Consistent marginals for the spin-1 Heisenberg chain with a three-spin term

Each site n ∈ ℤ has a spin Sₙ of length 1 (ħ = 1), and

H = Σₙ [Sₙ·Sₙ₊₁ + 0.25 (SˣₙSᶻₙ₊₁Sˣₙ₊₂ + SʸₙSᶻₙ₊₁Sʸₙ₊₂)].

Bound the ground-state energy per site, e, by requiring a cluster's density matrix to look translation invariant.

Gaps and percentages come from the printed, rounded numbers, unless stated otherwise.

On S₁S₂S₃, sharing each term equally among its copies gives

K = (1/2) (S₁·S₂ + S₂·S₃) + (1/4) (Sˣ₁Sᶻ₂Sˣ₃ + Sʸ₁Sᶻ₂Sʸ₃),

whose translates add up to H. The lowest sectors of K begin at −1.54351 for total Sᶻ = −1 (6 states), −1.537 for 0 (7) and −1.474 for 1 (6). The lowest is a root of 16λ⁴ + 16λ³ − 22λ² − 10λ + 5. So e ≥ −1.5436 (bounds are verified and rounded outwards). Averaged over translations, the true state has the same reduced density matrix (marginal) on S₁S₂ and S₂S₃, and minimizing ⟨K⟩ under that condition raises the bound to −1.5162. To see what matters, each row below requires one more operator to have the same mean on all its copies in the cluster. Each was picked for its gain and simplicity, from up to 13 tried at that step. Any last rows that gained almost nothing are left out.

operator | copies' means in the previous optimal density matrix | e ≥ | part of the full gain so far | lost if only this row is dropped (from unrounded values)
Sᶻₙ | −0.68, 0.36, −0.68 | −1.5386 | 18% | 75%
Sᶻₙ(Sᶻₙ₊₁)² | −0.05, 0.03 | −1.5196 | 88% | 7%
(Sᶻₙ)²Sᶻₙ₊₁ | −0.0004, −0.027 | −1.5176 | 95% | 7%

The multipliers of these conditions add terms that cancel between translates. Rounded, they give the certificate

K′ = 0.5 S₁·S₂ + 0.5 S₂·S₃ + 0.25 (Sˣ₁Sᶻ₂Sˣ₃ + Sʸ₁Sᶻ₂Sʸ₃) + 0.126 Sᶻ₁ − 0.252 Sᶻ₂ + 0.126 Sᶻ₃ − 0.15 Sᶻ₁(Sᶻ₂)² + 0.15 Sᶻ₂(Sᶻ₃)² + 0.15 (Sᶻ₁)²Sᶻ₂ − 0.15 (Sᶻ₂)²Sᶻ₃.

On |1, 1, −1⟩, |1, 0, 0⟩, |1, −1, 1⟩, |0, 1, 0⟩, |0, 0, 1⟩, |−1, 1, 1⟩ the matrix is [[0.048, 0.5, 0, 0.25, 0, 0], [0.5, 0.126, 0.5, 0.5, 0, 0], [0, 0.5, −1.096, 0, 0.5, 0], [0.25, 0.5, 0, −0.252, 0.5, 0.25], [0, 0, 0.5, 0.5, 0.126, 0.5], [0, 0, 0, 0.25, 0.5, 0.048]]. The lowest sectors of K′ begin at −1.5175 for total Sᶻ = −1, −1.5175 for 0 and −1.5176 for 1. So e ≥ −1.5176. The full −1.5162 uses all the conditions, in a separate certificate.

On S₁…S₄, equal shares give −1.5564, and equal marginals on S₁S₂S₃ and S₂S₃S₄ give −1.50001.

operator | copies' means in the previous optimal density matrix | e ≥ | part of the full gain so far
Sₙ·Sₙ₊₁ | −1.74, −1.15, −1.74 | −1.5097 | 83%
Sᶻₙ | 0.07, −0.07, −0.07, 0.07 | −1.5006 | 99%

Rounded, the multipliers of these conditions give

K″ = 0.25 S₁·S₂ + 0.5 S₂·S₃ + 0.25 S₃·S₄ + 0.125 (Sˣ₁Sᶻ₂Sˣ₃ + Sʸ₁Sᶻ₂Sʸ₃) + 0.125 (Sˣ₂Sᶻ₃Sˣ₄ + Sʸ₂Sᶻ₃Sʸ₄) + 0.05 Sᶻ₁ − 0.05 Sᶻ₂ − 0.05 Sᶻ₃ + 0.05 Sᶻ₄.

The lowest sectors of K″ begin at −1.489 for total Sᶻ = −1, −1.5012 for 0 and −1.332 for 1. So e ≥ −1.5012. The last row's −1.5006 uses the multipliers before rounding, and the full −1.50001 uses all the conditions, in separate certificates.

Matrix-product states of bond dimension χ give e ≤ −1.356 (χ = 2), −1.380 (χ = 4) and −1.401 (χ = 8 to 32). The best product state found has −1.009, so the correlation energy is about 0.392. The table's three lower bounds impose no condition, equal means for the terms of H, and equal marginals. The gap from the third to −1.401 is given relative to the correlation energy.

cluster | states | no condition | terms of H | marginals | gap | time
S₁S₂S₃ | 27 | −1.5436 | −1.5436 | −1.5162 | 29% | 0.06 s
S₁…S₄ | 81 | −1.5564 | −1.5097 | −1.50001 | 25% | 0.1 s
S₁…S₅ | 243 | −1.485 | −1.452 | −1.437 | 9.2% | 0.4 s

Hence −1.437 ≤ e ≤ −1.401. The lower bound comes from the marginals on S₁…S₅, by a separate certificate that is not printed. On S₁…S₅, operators outside H close 29% of the gap left at −1.452.

uncertified mean | optimum on 3 spins | on 5 | trial state
Sₙ·Sₙ₊₁ | −1.482 | −1.435 | −1.401
SˣₙSᶻₙ₊₁Sˣₙ₊₂ + SʸₙSᶻₙ₊₁Sʸₙ₊₂ | −0.135 | −0.006 | −0.003
Sᶻₙ | −0.056 | −0.002 | 0.000
Sᶻₙ(Sᶻₙ₊₁)² | −0.016 | 0.00002 | 0.001
(Sᶻₙ)²Sᶻₙ₊₁ | −0.016 | 0.00002 | 0.001

The optimum has entropy 1.55 bits on S₁S₂S₃ but 1.87 on S₁S₂, a drop that no translation-invariant state can have. On S₁…S₅ the drop is 0.40 bits.

With coefficient g on O = SˣₙSᶻₙ₊₁Sˣₙ₊₂ + SʸₙSᶻₙ₊₁Sʸₙ₊₂, equal marginals within S₁…S₅ and freshly optimized trial states with χ ≤ 16 give:

g | e ≥ | e ≤ | product state | gap | ⟨O⟩ at the optimum | in the trial state
0.125 | −1.437 | −1.401 | −1.002 | 9.0% | −0.001 | −0.001
0.25 | −1.437 | −1.401 | −1.009 | 9.2% | −0.006 | −0.003
0.375 | −1.441 | −1.405 | −1.021 | 9.4% | −0.054 | −0.073
0.5 | −1.455 | −1.418 | −1.036 | 9.7% | −0.214 | −0.127
0.75 | −1.528 | −1.461 | −1.079 | 18% | −0.314 | −0.212